Temple and Lehmann bounds for the Gaussian well in the s wave

In the continuum in three dimensions, H = −∇² + V(r) (ħ = 1, mass ½), with V(r) = −10e^(−r²). Bound the lowest level E with ℓ = 0, using N-term polynomials in r times r e^(−1.5r) or in r² times r e^(−0.9r²) as reduced radial functions. Errors are relative to the binding energy.

Bounds are rounded outwards (lower ones down, upper ones up). Errors and the gap come from the printed numbers.

Temple's bound, E ≥ ⟨H⟩ − σ²/(ρ − ⟨H⟩) with σ² = ⟨H²⟩ − ⟨H⟩², follows from (H − E)(H − ρ) ≥ 0. It needs a ρ above ⟨H⟩ and no higher than the rest of this sector's spectrum. Bargmann's limit on the number of levels, ∫ r max(−V, 0) dr ≈ 5.000, doesn't exclude a second one, but a validated node count does, so ρ = 0. For reference, node counting gives −2.5434017 < E < −2.5434016. The tables give the N-term Ritz upper bound, that state's variance and Temple bound, and Lehmann's lower bound. Brackets give errors from the middle of the node count's interval.

For u = r e^(−1.5r), Hu/u = 3/r − 2.25 − 10e^(−r²). ⟨1/r⟩ = 3/2 = 1.5 and ⟨e^(−r²)⟩ ≈ 0.455538, so ⟨H⟩ ≈ −2.30538. The square is 9/r² − 13.5/r + 5.0625 − 60e^(−r²)/r + 45e^(−r²) + 100e^(−2r²), so ⟨H²⟩ ≈ 40.5000 − 20.2500 + 5.0625 − 58.7278 + 20.4992 + 29.7676 ≈ 16.8515 and σ² ≈ 11.537. Temple subtracts 11.537/2.3054 ≈ 5.004.
With u normalized and ru added, the matrices of 1, H and H² are S ≈ [[1, 1], [1, 1.33333]], H ≈ [[−2.30538, −2.20491], [−2.20491, −1.40071]] and G ≈ [[16.8515, −0.704451], [−0.704451, 10.7477]]. From the unrounded entries, Ritz's equation is λ² + 0.194214λ − 4.89732 ≈ 0. Lehmann's bound, the best Temple bound in the span, is the root below ρ of det(G − ρH − λ(H − ρS)), here λ² − 31.5406λ − 110.644 ≈ 0.
N | Ritz | its σ² | its Temple bound | Lehmann
1 | −2.3053 (9.4%) | 11.537 | −7.31 (187%) | −7.31 (187%)
2 | −2.312 (9.1%) | 14.0 | −8.37 (229%) | −3.19 (25%)
3 | −2.43 (4.5%) | 4.34 | −4.22 (66%) | −2.82 (11%)
4 | −2.516 (1.1%) | 0.428 | −2.69 (5.8%) | −2.634 (3.6%)
6 | −2.5393 (0.16%) | 1.01 | −2.94 (16%) | −2.610 (2.6%)
8 | −2.5414 (0.079%) | 0.284 | −2.66 (4.6%) | −2.5524 (0.35%)
At N = 8 (0.9 s), the Ritz state's innermost 1% of probability carries 81% of σ², and its outermost 1% carries 1%.

For u = r e^(−0.9r²), Hu/u = 5.4 − 3.24r² − 10e^(−r²). ⟨r²⟩ = 5/6 ≈ 0.8333333 and ⟨e^(−r²)⟩ = 27√14/196 ≈ 0.5154324, so ⟨H⟩ ≈ −2.454324. The square is 29.16 − 34.992r² + 10.4976r⁴ − 108e^(−r²) + 64.8r²e^(−r²) + 100e^(−2r²), so ⟨H²⟩ ≈ 29.16000 − 29.16000 + 12.15000 − 55.66670 + 17.89287 + 32.60118 ≈ 6.97735 and σ² ≈ 0.9536. Temple subtracts 0.9536/2.454 ≈ 0.3886.
Adding r²u gives S ≈ [[1, 0.833333], [0.833333, 1.15741]], H ≈ [[−2.45432, −2.01124], [−2.01124, −0.173731]] and G ≈ [[6.97735, 6.6932], [6.6932, 13.5055]]. From the unrounded entries, Ritz's equation is λ² − 0.729414λ − 7.81642 ≈ 0. Lehmann's is λ² − 2.05481λ − 13.6606 ≈ 0.
N | Ritz | its σ² | its Temple bound | Lehmann
1 | −2.454 (3.5%) | 0.954 | −2.85 (12%) | −2.85 (12%)
2 | −2.454 (3.5%) | 0.929 | −2.84 (12%) | −2.81 (10%)
3 | −2.5378 (0.22%) | 0.0699 | −2.566 (0.89%) | −2.565 (0.85%)
4 | −2.5380 (0.21%) | 0.0794 | −2.570 (1.0%) | −2.560 (0.65%)
6 | −2.54284 (0.022%) | 0.00934 | −2.5466 (0.13%) | −2.5449 (0.059%)
8 | −2.543315 (0.0034%) | 0.00147 | −2.54390 (0.020%) | −2.54358 (0.0070%)
At N = 8 (40 ms), the Ritz state's innermost 1% of probability carries 4% of σ², and its outermost 1% carries 52%.

With ρ = 0, the tables give at best −2.54358 ≤ E ≤ −2.543315, a gap of 0.010%.